Classical Heisenberg spins on the two-leg ladder, with J₁, J₁′ and J₃

The infinite two-leg ladder consists of the integer points (x, y) with y = 0 or 1, with metric R² = x² + y². Each site has a classical unit vector S in three dimensions, and H = Σ J Sᵢ·Sⱼ, counting each pair once, with couplings labelled by symmetry class.

class | R² | example | pairs per site
1 | 1 | (0,0) to (1,0) | 1
1′ | 1 | (0,0) to (0,1) | 1/2
3 | 4 | (0,0) to (2,0) | 1

Bound the ground-state energy per site, E₀, for (J₁, J₁′, J₃) = (−20, 11, 2), (8, −1, 4), (−4, 1, 2) and (5, −4, 2).

Decimal bounds are rounded outwards (lower ones down, upper ones up). Gaps come from the printed bounds.

The Luttinger–Tisza method relaxes |S| = 1 on every site to ⟨|S|²⟩ = 1 on average. The energy is then a quadratic form in Fourier modes, so E₀ ≥ min λ(k), where λ is the lowest eigenvalue of Λ = ½ Σ J e^(ik·r), summed over the separations r from one sublattice to another. Here k·r = ux, and the sublattices are those of (0,0) and (0,1). The nonzero upper entries are
Λ₁₁ = Λ₂₂ = J₁ cos u + J₃ cos 2u
Λ₁₂ = (1/2)J₁′

Symmetric points of the zone, with some exact eigenvalues, are:
k₁ = 0°: (2J₁ − J₁′ + 2J₃)/2, (2J₁ + J₁′ + 2J₃)/2
k₂ = 180°: (2J₃ − 2J₁ − J₁′)/2, (J₁′ + 2J₃ − 2J₁)/2

For (−20, 11, 2), in terms of each class's mean C = ⟨Sᵢ·Sⱼ⟩, the energy per site is E = −20C₁ + (11/2)C₁′ + 2C₃ ≥ −55/2. A squared sum of the spins a, b, c, … of a cluster is never negative, and averaging it over the cluster's symmetry images constrains these means. Brackets give the classes of its pairs. Elaborate squares can do better than simple ones, but are listed only where they match the best bound from λ.
On the straight row a (0,0), b (1,0), c (2,0) [ab, bc in class 1; ac in 3], ⟨|2b − a − c|²⟩ = 6 − 8C₁ + 2C₃, so L₁ = 3 − 4C₁ + C₃ ≥ 0. So E + 47/2 = 2L₁ + 12(1 − C₁) + (11/2)(1 + C₁′) ≥ 0.
In floating point, λ = −47/2, 33/2 at the symmetric points. The least found is −47/2, at k₁.
Collinear spins at azimuth k·r + φ on the site at r (one φ for each sublattice), with k = 0°, φ = (0°, 180°), all at polar angle 90° (as whenever none is given), have C = (1, −1, 1) and E = −47/2. So E₀ = −47/2. Relative to the size of the upper bound, the gaps were 17% (bonds) and 0 (squares). The lower bound used only ⟨|S|²⟩ = 1, so it holds for every mode. The uniform mode has eigenvalue −25/2, so at magnetization M, E ≥ −47/2 + 11M², and a field h ≥ 22, which adds −hM, saturates the spins.

For (8, −1, 4), E = 8C₁ − (1/2)C₁′ + 4C₃ ≥ −25/2.
On the sites of L₁, L₂ = ⟨|a + b + c|²⟩ = 3 + 4C₁ + 2C₃ ≥ 0. So E + 13/2 = 2L₂ + (1/2)(1 − C₁′) ≥ 0.
Here λ = 23/2, −9/2 at the symmetric points. The least found is −13/2, at k = 120°.
Coplanar spins with k = 120°, φ = (0°, 0°) have C = (−1/2, 1, −1/2) and E = −13/2. So E₀ = −13/2. The gaps were 92% (bonds) and 0 (squares).

For (−4, 1, 2), E = −4C₁ + (1/2)C₁′ + 2C₃ ≥ −13/2.
On the sites of L₁, L₃ = ⟨|a − b + c|²⟩ = 3 − 4C₁ + 2C₃ ≥ 0. So E + 7/2 = L₃ + (1/2)(1 + C₁′) ≥ 0.
Here λ = −5/2, 11/2 at the symmetric points. The least found is −7/2, at k = 60°.
Coplanar spins with k = 60°, φ = (0°, 180°) have C = (1/2, −1, −1/2) and E = −7/2. So E₀ = −7/2. The gaps were 86% (bonds) and 0 (squares).

For (5, −4, 2), E = 5C₁ − 2C₁′ + 2C₃ ≥ −9.
On the sites of L₁, ⟨|a + 2b + c|²⟩ = 6 + 8C₁ + 2C₃, so L₄ = 3 + 4C₁ + C₃ ≥ 0. So E + 23/4 = (3/4)L₂ + (1/2)L₄ + 2(1 − C₁′) ≥ 0.
Here λ = 5, −5 at the symmetric points. The least found is −5.5625, at k = 128.7°. A grid of N steps along each reciprocal period misses at most B(2π/N)²/8, where B sums bounds on Λ's second derivatives in those phases. With B = 13, the grids N = 8, 64, 8192 (refined only where needed, in interval arithmetic) have the least λ = −5.5355, −5.5621, −5.5625, and so prove E₀ ≥ −6.54, −5.578, −5.5626.
Coplanar spins with k = 128.7°, φ = (0°, 0°) have C = (−0.62524, 1, −0.21814) and E ≤ −5.5624. So −5.5626 ≤ E₀ ≤ −5.5624. The gaps were 62% (bonds), 3.4% (squares) and 0.0036% (Luttinger–Tisza, all from the grid and rounding).